Four protons and five neutrons in the 0d5/2 shell with pairing and a quadrupole force: bounds on the lowest I = 5/2, T = 1/2 level

Four protons and five neutrons occupy one j = 5/2 orbit, a finite basis of 12 states, as in the simplest model of ²⁵Mg on a ¹⁶O core. In MeV,
H = −3 n₀ − 0.66 n₁ − 0.1 n₂ + 0.41 n₃ + 0.5 n₄ − 0.36 n₅,
where n_J counts the pairs of angular momentum J = 0, …, 5 (isospin 1 for even J, 0 for odd). The pair energies are those of a quadrupole–quadrupole attraction, rounded, with a further 2 MeV of attraction for J = 0. Bound E, the lowest of the two levels with total spin I = 5/2 and isospin T = 1/2.

Bounds are rounded outwards (lower ones down, upper ones up). Gaps and percentages come from the printed numbers.

⟨H⟩ depends only on the mean n_J ≥ 0, so minimizing it under any conditions that every state obeys bounds E from below. There are 9·8/2 = 36 pairs, so E ≥ 36·(−3) = −108. Written as a sum over pairs, T² fixes Y = n₀ + n₂ + n₄ at T(T + 1)/2 + 3·9·7/8 = 24. Likewise I² fixes X = 2 n₁ + 6 n₂ + 12 n₃ + 20 n₄ + 30 n₅ at I(I + 1) + 9·7·j(j + 1) = 35/4 + 2205/4 = 560. These sum rules give −41.32, at n₀ = 14, n₄ = 10 and n₅ = 12.

The square of the rank-k multipole operator (k = 2, …, 5) can't be negative. Recoupled into pairs, it is G_k = 9 + 2 Σ R_k(J) n_J ≥ 0, with R_k(J) = −6(−1)^J{5/2 5/2 J; 5/2 5/2 k} (a 6j symbol). The isovector one (k ≥ 1) is G′_k = 27 + 2 (Σ_(J even) − 3 Σ_(J odd)) R_k(J) n_J ≥ 0. The three holes form pairs too. In a channel of w = 2J + 1 (singlet) or 3(2J + 1) (triplet) states, reordering the operators counts h_J = n_J + w(1 − 2·9/12) ≥ 0 of them, so n₀ ≥ 3/2, n₁ ≥ 3/2, n₂ ≥ 15/2, n₃ ≥ 7/2, n₄ ≥ 27/2 and n₅ ≥ 11/2. The SO(5) quasi-spin Casimir gives n₀ = [(9 − v)(9 − v)/4 + t(t + 1) − 3/4]/6 at seniority v and reduced isospin t. State counting allows (v, t) = (1, 1/2) and (3, 1/2), with n₀ = 8/3 and 3/2, so n₀ ≤ 8/3.

Of these 16 inequalities the minimum violates ten. Each step imposes the violated one that raises the bound most. Only the closest runners-up are named.
1. Imposing n₀ ≤ 8/3 gives E ≥ −11.37, at n₀ = 8/3, n₂ = 340/21, n₄ = 36/7 and n₅ = 12. In its place, G₅ (which was −19) would give −19.83, G₃ (which was −25) would give −22.68 and G′₁ (which was −50) would give −23.51.
2. Imposing n₃ ≥ 7/2 gives E ≥ −5.98, at n₀ = 8/3, n₂ = 491/42, n₃ = 7/2, n₄ = 135/14 and n₅ = 17/2. In its place, n₄ ≥ 27/2 would give −7.61, G′₁ (which was −50) would give −7.89 and G₄ (which was −3.0) would give −8.68.
3. Imposing n₄ ≥ 27/2 gives E ≥ −4.24, at n₀ = 8/3, n₁ = 27/14, n₂ = 47/6, n₃ = 7/2, n₄ = 27/2 and n₅ = 46/7. In its place, G′₁ (which was −21) would give −4.52.
Now all 16 hold. The linear program's multipliers give a certificate, in which no term after the first is negative in this sector. Using Σ n_J = 36,
H = −3559/840 + (397/140) (8/3 − n₀) + (337/350) h₃ + (9/20) h₄ + (181/350) (Y − 24) + (3/280) (X − 560) ≥ −3559/840.
Leaving out one group at a time, the linear program falls to −5.96 without the hole pairs and to −5.19 without seniority, and can spare the G′_k, the even-rank G_k or the odd-rank G_k.

Trial states in this sector bound E from above. The one of seniority 1, with n_J ≈ 2.67, 1.71, 7.62, 4.00, 13.71, 6.29, gives E ≤ −3.65. One of greatest G₂, with n_J ≈ 2.48, 1.93, 8.00, 3.57, 13.52, 6.50, gives E ≤ −3.64. The best I = 5/2, T = 1/2 vector in 9 determinants (10 ms), with n_J ≈ 2.62, 1.82, 7.78, 3.75, 13.60, 6.42, gives E ≤ −3.82. The best vector's excess of 0.42 MeV over −4.24 comes from the certificate's terms (multiplier times value in the unrounded state), led by (337/350)·0.252 for h₃ (58%), (397/140)·0.0453 for (8/3 − n₀) (31%) and (9/20)·0.0958 for h₄ (10%). The other 1% is rounding.

For O of the form a†a†a† (T1) or a†a†a (T2), the three-body terms of O†O + OO† ≥ 0 cancel, which leaves 25 matrix conditions on the n_J, of size ≤ 6. Step 3 satisfies them all, so they gain nothing.
conditions | E ≥ | gap | time
sum rules | −41.32 | 1022% | <1 ms
linear program | −4.24 | 11% | 2 ms
+ T1 | −4.24 | 11% | 20 ms
+ T2 | −4.24 | 11% | 50 ms
Gaps to the upper bound are shares of the 3.67 MeV of binding below −0.15, the mean energy of all T = 1/2 states. So −4.24 ≤ E ≤ −3.82 MeV.

For 9 nucleons and I = 5/2, each isospin has its own value of Y, and so its own two lower bounds and upper bound:
T | levels | linear program | + T1, T2 | E ≤
1/2 | 2 | −4.24 | −4.24 | −3.82
3/2 | 1 | −1.37 | −1.37 | −1.36
This proves that T = 1/2 lies lowest, by at least 2.45 MeV.